Partition function of an Ising spin glass on a 3×4 square grid

Spins σ = ±1 on sites a to l have H = −ΣJσσ′ over 17 bonds.
J = 1: ae, bc, bf, dh, ef, fg, fj, gh, ij, jk, kl
J = −1: ab, cd, cg, ei, gk, hl
Bound ln Z at kT = 1.

Bounds are rounded outwards (lower ones down, upper ones up), and the gaps between them come from the printed numbers.

As a trial state, keep only the tree ae, bc, bf, cd, dh, ei, gh, gk, ij, jk, kl. Correlations multiply along it, with t = tanh(1) = 0.7616, so the other bonds' J⟨σσ⟩ are: ab via eijkghdc, t⁹; cg via dh, t³; ef via ijkghdcb, −t⁹; fg via bcdh, −t⁵; fj via bcdhgk, t⁷; hl via gk, t³. Gibbs–Bogoliubov adds (2t³ − t⁵ + t⁷)/T to 12 ln 2 + 11 ln cosh(1), so ln Z ≥ 13.865. Retuning the tree's correlations gives 14.549, with bf moving most, to 0.29.

If a random tree contains each bond with probability ρ, then H is the mean of tree models with couplings J/ρ, and convexity bounds ln Z from above. With the two trees
ab, ae, cg, dh, ef, fg, gh, gk, hl, ij, jk
ab, bc, bf, cd, ei, fj, gh, hl, ij, jk, kl
equally likely, ln Z ≤ 12 ln 2 + 5 ln cosh(1) + 6 ln cosh(2) ≤ 18.437. Over all 2,415 spanning trees, ρ is the effective resistance: 13/23 on fg; about 0.57 on bf, cg, fj, gk; 67/115 on ef, gh; 109/161 on bc, jk; about 0.71 on ab, ae, cd, dh, ei, hl, ij, kl. The unrounded values give 18.204.

Any n sites can hold Σρ ≤ n − 1, and within that limit the best ρ evens out |J|/ρ. The densest part is the whole graph, with Σ|J| = 17 for eleven tree bonds. So ln Z ≤ 12 ln 2 + 11 ln cosh(17/11) ≤ 18.183, whatever the signs.

Splitting Z by the relative signs of some spins merges them into one, which feels the sum of their fields. Each line bounds one branch's ln Z with its own best ρ, after any constant ΣJσσ′/T among the merged spins.
b = g: field −a + 2f + h − k; 11 ln 2 + ln cosh(2) + 5 ln cosh(8/5) + 2 ln cosh(3/2) + 2 ln cosh(1) ≤ 16.263
b = −g: field −a + 2c − h + k; 11 ln 2 + ln cosh(2) + 4 ln cosh(3/2) + 5 ln cosh(7/5) ≤ 16.201
b = g = j: field −a + 3f + h + i; 10 ln 2 + ln cosh(3) + 3 ln cosh(5/3) + 5 ln cosh(1) ≤ 14.436
b = g = −j: field −a + f + h − i − 2k; 10 ln 2 + ln cosh(2) + 6 ln cosh(3/2) + 2 ln cosh(1) ≤ 14.257
b = −g = j: field −a + 2c + f − h + i + 2k; 10 ln 2 + 2 ln cosh(2) + 3 ln cosh(5/3) + 4 ln cosh(3/2) ≤ 16.029
b = −g = −j: field −a + 2c − f − h − i; 10 ln 2 + ln cosh(2) + 6 ln cosh(3/2) + 2 ln cosh(1) ≤ 14.257
b = g = j = e: field 4f + h; 9 ln 2 + ln cosh(4) + 5 ln cosh(1) ≤ 11.7145
b = g = j = −e: field −2a + 2f + h + 2i; 9 ln 2 + 3 ln cosh(2) + 5 ln cosh(1) ≤ 12.3823
b = g = −j = e: field 2f + h − 2i − 2k; 9 ln 2 + 3 ln cosh(2) + 2 ln cosh(3/2) + 2 ln cosh(1) ≤ 12.7918
b = g = −j = −e: field −2a + h − 2k; 9 ln 2 + 2 ln cosh(2) + 2 ln cosh(3/2) + 2 ln cosh(1) ≤ 11.4668
b = −g = j = e: field 2c + 2f − h + 2k; 9 ln 2 + 3 ln cosh(2) + 3 ln cosh(5/3) ≤ 13.2391
b = −g = j = −e: field −2a + 2c − h + 2i + 2k; 9 ln 2 + 4 ln cosh(2) + 3 ln cosh(5/3) ≤ 14.5641
b = −g = −j = e: field 2c − h − 2i; 9 ln 2 + 2 ln cosh(2) + 2 ln cosh(3/2) + 2 ln cosh(1) ≤ 11.4668
b = −g = −j = −e: field −2a + 2c − 2f − h; 9 ln 2 + 3 ln cosh(2) + 2 ln cosh(3/2) + 2 ln cosh(1) ≤ 12.7918
The table sums Z over these branches and those of further splits, giving each its own retuned tree for the lower bound. The spins are picked greedily for the upper bound, in an untimed search. Gaps are relative to ln Z − 12 ln 2, which by enumeration is 6.801.
spins merged | ln Z ≥ | ln Z ≤ | gap | time
bg | 14.753 | 16.926 | 32% | 0.1 s
bgj | 14.901 | 16.463 | 23% | 0.2 s
bgje | 15.105 | 15.189 | 1.2% | 0.2 s
bgjed | 15.115 | 15.139 | 0.35% | 0.1 s
bgjedl | 15.118 | 15.119 | 0.015% | 0.09 s

Of six rings of 4 bonds, abfe, bcgf, efji and fgkj are frustrated. Enumeration gives the levels −13 (×4), −11 (×18), −9 (×66), −7 (×202), … and ln Z = 15.119. Bethe's choice ρ = 1 gives 15.692, which the bounds already show to be too high. At other temperatures, without branching, ln Z is bounded as follows.
T | tree ≥ | exact | reweighted ≤
4 | 8.66 | 8.84 | 9.12
2 | 9.78 | 10.29 | 11.32
1/2 | 27.38 | 27.47 | 34.72
1/4 | 53.38 | 53.39 | 68.70